The monomer–dimer gas on a three-dimensional net with coordination 2 and 6

The infinite net has sites A, B and C in each cell (r₁,r₂,r₃). The bonds are A–A(1,0,0), A–B, A–C, A–C(0,−1,0), A–C(0,0,−1), B–C, C–C(1,0,0) and their translates, where a bare letter means cell 0. Dimers cover bonds, no two sharing a site, with activity z = 1/4. Bound the pressure p = lim (ln Z)/N per site.

Bounds are rounded outwards (lower ones down, upper ones up). Gaps and percentages come from the printed numbers.

By Heilmann–Lieb the matching polynomial's roots are real, with squares x ≤ 4(6 − 1) = 20. So p is the mean of g(x) = ½ ln(1 + (1/4)x), whose derivatives alternate in sign. By Godsil, ⟨xᵏ⟩ counts closed walks of length 2k on the tree of self-avoiding paths.

From A or C, the paths of 1, 2, … steps number 6, 26, 108, 440, 1788, and the closed walks of 2, 4, … steps 6, 6² + 5×5 + 1 = 62, 6³ + 2×6×26 + 5×5² + 1² + 108 = 762, then 10222 and 144546.
From B, the paths of 1, 2, … steps number 2, 10, 48, 208, 836, and the closed walks of 2, 4, … steps 2, 2² + 2×5 = 14, 2³ + 2×2×10 + 2×5² + 48 = 146, then 1798 and 24142.
With one ring of 3 bonds per cell, the mean first departs from that on the tree of all non-reversing paths at k = 3: 1676/3 − 6×1/3 = 1670/3.

For k = 0, 1, …, the moments mₖ = ⟨xᵏ⟩ begin 1, 14/3, 46, 1670/3, 7414, 313234/3, 1525322, 68608414/3. The means of (20 − x)xᵏ begin 46/3, 142/3, 1090/3, 11158/3, 131606/3, 1688714/3.

A Gauss, Radau or Lobatto rule replaces the spectrum by a few weighted nodes with the same moments up to order K, fixing none, one or both ends of x's range as nodes. The others are the roots of a polynomial that is orthogonal under the weight which vanishes at those ends. The rule integrates a Hermite interpolant of g, whose remainder has one sign, so rules with a node at 0 give lower bounds and the others upper bounds.
K = 1: Lobatto gives (23/30) g(0) + (7/30) g(20), so p ≥ 0.209.
   Gauss gives g(14/3), so p ≤ 0.387.
K = 2: Radau gives (109/207) g(0) + (98/207) g(69/7), so p ≥ 0.294.
   Radau gives 0.9066 g(71/23) + (109/1167) g(20) ≈ 0.259 + 0.084, so p ≤ 0.343.
K = 3: Lobatto gives 0.4583 g(0) + 0.500356 g(545/71) + 0.0412952 g(20) ≈ 0 + 0.268002 + 0.036996, so p ≥ 0.304.
   Gauss, from the roots of 109x² − 1539x + 2168, gives 0.7186 g(1.587) + 0.2814 g(12.53) ≈ 0.120 + 0.200, so p ≤ 0.320.
K = 4: Radau, from the roots of 271x² − 5058x + 17531, gives 0.36467 g(0) + 0.45103 g(4.5994) + 0.18430 g(14.065) ≈ 0 + 0.1726 + 0.1389, so p ≥ 0.3115.
   Radau, from the roots of 1249x² − 14937x + 16514, gives 0.65744 g(1.2326) + 0.32295 g(10.727) + 0.019607 g(20) ≈ 0.0883 + 0.2105 + 0.0176, so p ≤ 0.3164.
K = 5: Lobatto, from the roots of 49542x² − 815729x + 2368697, gives 0.3316 g(0) + 0.435472 g(3.76443) + 0.2235 g(12.70) + 0.009443 g(20) ≈ 0 + 0.14442 + 0.15970 + 0.00846, so p ≥ 0.3125.
   Gauss, from the roots of 38358x³ − 883157x² + 4842621x − 3326296, gives 0.5557 g(0.7994) + 0.314404 g(7.23911) + 0.129888 g(14.9856) ≈ 0.05062 + 0.16241 + 0.10114, so p ≤ 0.3142.
K = 6: Radau, from the roots of 831574x³ − 22836858x² + 173867539x − 310859745, gives 0.2801 g(0) + 0.39144 g(2.5802) + 0.23259 g(9.2952) + 0.095898 g(15.587) ≈ 0 + 0.09742 + 0.13968 + 0.07617, so p ≥ 0.31327.
   Radau, from the roots of 11781831x³ − 245751132x² + 1182300676x − 684339835, gives 0.5183 g(0.6688) + 0.314342 g(6.21419) + 0.16276 g(13.975) + 0.004603 g(20) ≈ 0.04007 + 0.14735 + 0.12229 + 0.00412, so p ≤ 0.31383.

Gaps are relative to the last row's midpoint, p ≈ 0.314, and some odd K are skipped.
K | p ≥ | p ≤ | gap/p
6 | 0.31327 | 0.31383 | 0.18%
7 | 0.31339 | 0.31359 | 0.064%
8 | 0.313473 | 0.313542 | 0.022%
10 | 0.3134984 | 0.3135074 | 0.0029%
12 | 0.3135017 | 0.3135030 | 0.00041%
These rules and 12 exact moments took 2 s. The Mayer series begins 7/12 − 23/32 + 835/576 − 3707/1024 ≈ −2.306, with growing terms. At K = 8, knowing only x ≤ 40 gives p ≤ 0.313563, and having no ceiling p ≤ 0.313583, which multiply the gap by 1.3 and 1.6.

The covered share of the sites is ρ = ⟨zx/(1 + zx)⟩. Its derivatives in x alternate too, and the rules without the top node are Padé approximants. These are the first few.
ρ ≤ 14z/(3 + 14z) ≤ 0.5385
ρ ≥ 98z/(21 + 207z) ≥ 0.3367
ρ ≤ (1526z + 6504z²)/(327 + 4617z + 6504z²) ≤ 0.4175
ρ ≥ (3794z + 33414z²)/(813 + 15174z + 52593z²) ≥ 0.3847
ρ ≤ (537012z + 7070794z² + 9978888z³)/(115074 + 2649471z + 14527863z² + 9978888z³) ≤ 0.3976
K = 12 gives 0.393872 ≤ ρ ≤ 0.393886. The Bethe approximation, which ignores rings, gives p ≈ 0.31390, and that lies 0.13% of p above the upper bound.